Is there a bond in the 8kσ state of LiH³⁺?

An electron in ℝ³ has H = −½Δ − 3/r_A − 1/r_B in atomic units, with A and B fixed R apart. In ξ = (r_A+r_B)/R and η = (r_B−r_A)/R, the level that becomes 8k in the united atom, 8kσ, has axial angular momentum m = 0, no node in ξ and 7 nodes in η. With its energy E(R), does W = E + 3/R have a well, or dip under its limit at infinite R?

Bounds are rounded outwards (lower ones down, upper ones up), with the well's depth rounded down and distances after "good to" up. The percentage comes from the printed numbers.

The levels 1sσ, 2pσ, … differ only in η nodes and never cross. At large R the first 7 go to A's n = 1 to 5 and B's n = 1 to 2, so 8kσ ends at −1/8 on A (in a tie B's state is lower, as it feels the larger neighbour), with n = 6 and parabolic numbers n₁ = 0, n₂ = 5. There W ≈ −1/8 + 2/R − 15/R² − 230/R³ (uncertified), which repels at long range through the charges 1 and 2 of the fragments.

With E = −2p²/R², 2r_Ar_B(H−E) is the sum of X = −∂(ξ²−1)∂ + p²(ξ²−1) − 4Rξ on ξ > 1 and Y = −∂(1−η²)∂ + p²(1−η²) − 2Rη on |η| < 1. X's lowest eigenvalue α and Y's eighth β grow with p and cancel at the level, so 8kσ lies above a trial energy exactly when α + β > 0 there. On Laguerre and Legendre series, X and Y are diagonal plus a sum of squares. Dropping the squares beyond a cut gives exact floors under α and β, and zeroing the coefficients beyond it gives ceilings.
An uncertified scan of the curve suggests three distances, and their energies the trial value W = −0.09275, where p² = 1.5R + 0.046375R²:
R = 30, p² ≈ 86.738: α ≥ −108 and β ≥ 109, so α + β ≥ 1.
R = 35, p² ≈ 109.31: α ≤ −125.79 and β ≤ 125.77, so α + β ≤ −0.02.
R = 40, p² ≈ 134.20: α ≥ −143.70 and β ≥ 143.75, so α + β ≥ 0.05.
So W is under −0.09275 at 35 but above it at 30 and 40, and has a minimum between. Shorter cuts at N Laguerre and L Legendre terms show how many that takes:
N | L | W(30) ≥ | W(35) ≤ | W(40) ≥ | well? | time
2 | 11 | −0.14030 | −0.07822 | −0.28541 | undecided | 10 ms
2 | 13 | −0.09855 | −0.08773 | −0.14409 | undecided | 10 ms
2 | 15 | −0.09390 | −0.09181 | −0.10013 | undecided | 10 ms
3 | 17 | −0.08815 | −0.09274 | −0.09414 | undecided | 10 ms
3 | 19 | −0.08809 | −0.09280 | −0.09277 | yes | 10 ms
4 | 21 | −0.08805 | −0.09280 | −0.09269 | yes | 10 ms

Closer triples narrow it. W(37) is at least 2.1×10⁻⁶ under W(36) and 6.8×10⁻⁵ under W(38). W(36.6) is at least 2.2×10⁻⁸ under W(36.4) and 3.5×10⁻⁶ under W(36.8). W(36.5) is at least 1.9×10⁻⁸ under W(36.48) and 1.8×10⁻⁸ under W(36.52). So a minimum lies within 0.02 of 36.5, where W ≤ −0.092946.

Here are more enclosures along 8kσ. The kinetic energy T, and W's slope, which the virial theorem gives as −(W+T)/R from unrounded values, are uncertified.
R | E | W + 1/8 | T | slope
22 | [−0.1806, −0.1805] | [0.0807, 0.0809] | 0.267 | −0.010
29 | [−0.18916, −0.18915] | [0.03928, 0.03930] | 0.163 | −0.0027
37 | [−0.17402, −0.17401] | [0.03206, 0.03208] | 0.0914 | 4.1×10⁻⁵
41.8 | [−0.16438, −0.16437] | [0.03239, 0.03241] | 0.0926 | −9.5×10⁻⁷
46 | [−0.15830, −0.15829] | [0.03191, 0.03193] | 0.103 | −0.00021
58 | [−0.14849, −0.14848] | [0.02823, 0.02825] | 0.116 | −0.00033
91 | [−0.1382, −0.1381] | [0.0197, 0.0199] | 0.122 | −0.00019

To cover the gaps between these points, note that the product RE falls as R grows, with slope −T. So a floor under E at R keeps W ≥ −0.0932 inwards as far as (RE + 3)/(−0.0932):
E(41.8) ≥ −0.16438 gives RW ≥ −3.871084, good to 41.54.
E(41.54) ≥ −0.16483 gives RW ≥ −3.8470382, good to 41.28.
E(41.28) ≥ −0.16529 gives RW ≥ −3.8231712, good to 41.03.
E(41.03) ≥ −0.16574 gives RW ≥ −3.8003122, good to 40.78.
E(40.78) ≥ −0.1662 gives RW ≥ −3.777636, good to 40.54.
E(40.54) ≥ −0.16665 gives RW ≥ −3.755991, good to 40.31.
E(40.31) ≥ −0.16708 gives RW ≥ −3.7349948, good to 40.08.
E(40.08) ≥ −0.16753 gives RW ≥ −3.7146024, good to 39.86.
E(39.86) ≥ −0.16796 gives RW ≥ −3.6948856, good to 39.65.
E(39.65) ≥ −0.16837 gives RW ≥ −3.6758705, good to 39.45.
In all, 65 steps reach 0, the shortest 0.096 long at R = 36.7. W ≥ −0.093 takes 158 steps (1.6 s). W ≥ −0.092955 takes 410 steps (5.1 s).

So the least W for R ≤ 41.8 is in [−0.092955, −0.092946], a gap of 2.6% of the depth 0.000345 that comes next. Leaving the well outwards costs at least 0.000345 hartree, as W(41.8) ≥ −0.092601. Its bottom is at least 0.032 above −1/8, so this well is only metastable.